Stark shift of ethyl formate at 3 kV/cm

Treat ethyl formate (SMILES CCOC=O), with the dihedrals O–C–O–C near 0° and C–C–O–C near 180°, as a rigid rotor with principal axes a, b and c, ignoring nuclear spin and any torsion or inversion (whose tunnelling can average away a component of a real dipole). Its calculated dipole (B3LYP/def2-SVPD) is 2.11 D along the a axis and 0.79 D along the b axis. With no angular momentum about the field, a state is a function of the field's direction n = (x, y, z) in the frame (a, b, c). In GHz, with its rounded rotational constants, a coupling of 0.5034 per D·kV/cm and L = −i n×∇ on the unit sphere,

H = 18.1 L_x² + 2.87 L_y² + 2.55 L_z² − 3.19x − 1.19y.

Bound its lowest eigenvalue E, and how well 3 kV/cm orients the dipole. All claims are about this model, not about experiment.

Bounds, including derived ones and any figure marked "at least", are rounded outwards (lower ones down, upper ones up), and the field term's minimum is rounded down. Gaps and percentages come from the printed bounds.

The field term alone gives E ≥ −3.40474. To use the kinetic energy, take Barta's bound E ≥ min Hψ/ψ with ψ = exp(k·n). The linear part of this local energy is (5.42k_x − 3.19)x + (20.65k_y − 1.19)y, when k_z = 0, and the rest is −18.1(n×k)_x² − 2.87(n×k)_y² − 2.55(n×k)_z². Cancelling the linear part, with k ≈ (0.589, 0.0576, 0), proves E ≥ −1.055. The better choice k = (0.48, 0.054, 0) has

Hψ/ψ ≈ −0.5884x − 0.0749y − 0.0074x² + 0.1322xy − 0.5875y² − 0.714z².

Add 0.715(x² + y² + z² − 1), which is zero, and complete the squares:

0.7076(x + 0.09341y − 0.4158)² + 0.1213(y − 0.08217)² + 0.0009724z² − 0.8381.

Done in exact fractions, this gives E ≥ −0.839.

From above, k = (0.54, 0.056, 0) has |⟨n⟩| = coth 2|k| − 1/(2|k|) = 0.336342, with |k| = 0.542896, and energy (0.336342/0.542896)(2.71·0.54² + 10.325·0.056² − 3.19·0.54 − 1.19·0.056). Hence E ≤ −0.5988.

For a convergent ladder, keep the spherical harmonics up to J, and within the rest replace the field term by its minimum, about −3.40474. That lowers H and leaves only shell J + 1 coupled; higher shells lie above 2.55(J + 2)(J + 3) − 3.40474. At J = 0 the coupled levels solve E = −3.19²/[3(2.015 − E)] − 1.19²/[3(17.245 − E)], the rest of shell 1 lies at 17.565, and the bound is the least of all these.

J | lower | Ritz (upper) | gap/|E| | time
0 | −1.2 | 0 | 199% | 8 ms
1 | −0.606 | −0.586 | 3.3% | 7 ms
2 | −0.601881 | −0.601800 | 0.013% | 6 ms
3 | −0.60187257 | −0.60187245 | 2.0×10⁻⁵% | 7 ms
4 | −0.60187256 | −0.60187255 | 1.7×10⁻⁶% | 9 ms

So the exponentials miss E by 39% from below and 0.51% from above, and the ladder passes them at J = 1 and J = 2. Second-order perturbation theory, −(3.19²/5.42 + 1.19²/20.65)/3 = −0.6487, is too low by at least 0.046. Harmonic libration about the field, with quanta 4.167 and 5.676, gives half their sum less 3.40474, or 1.5168, too high by at least 2.1. Taken alone, the dipole along a gives [−0.58093, −0.58092] and the dipole along b gives [−0.022845, −0.022844]; their sum is too low by at least 0.0018.

E is concave in the field, and its slope against the relative field is −√(3.19² + 1.19²)⟨cos⟩, for the angle between dipole and field. At 2.97 and 3.03 kV/cm it is at least −0.590676 and −0.613156, against at most −0.601872 midway. So (−0.590676 + 0.601872)/0.01 ≤ √(3.19² + 1.19²)⟨cos⟩ ≤ (−0.601872 + 0.613156)/0.01, and for ethyl formate ⟨cos⟩ lies in [0.3288, 0.3315]. The last Ritz state has ⟨n⟩ = (0.339, 0.035, 0), uncertified, for a dipole along (0.937, 0.35, 0). The next eigenvalue of this H, 5.42 above E without a field, lies in [5.735844, 5.735845] by the last row's matrices, which is 6.33771 to 6.33772 above it.

Gaps and ratios use the printed bounds unless stated. Intermediate decimals and uncertified values are each rounded from full precision, but the libration estimate uses the printed ones. The comparisons with E use the table's best bounds, which are tighter than the worked exponentials'.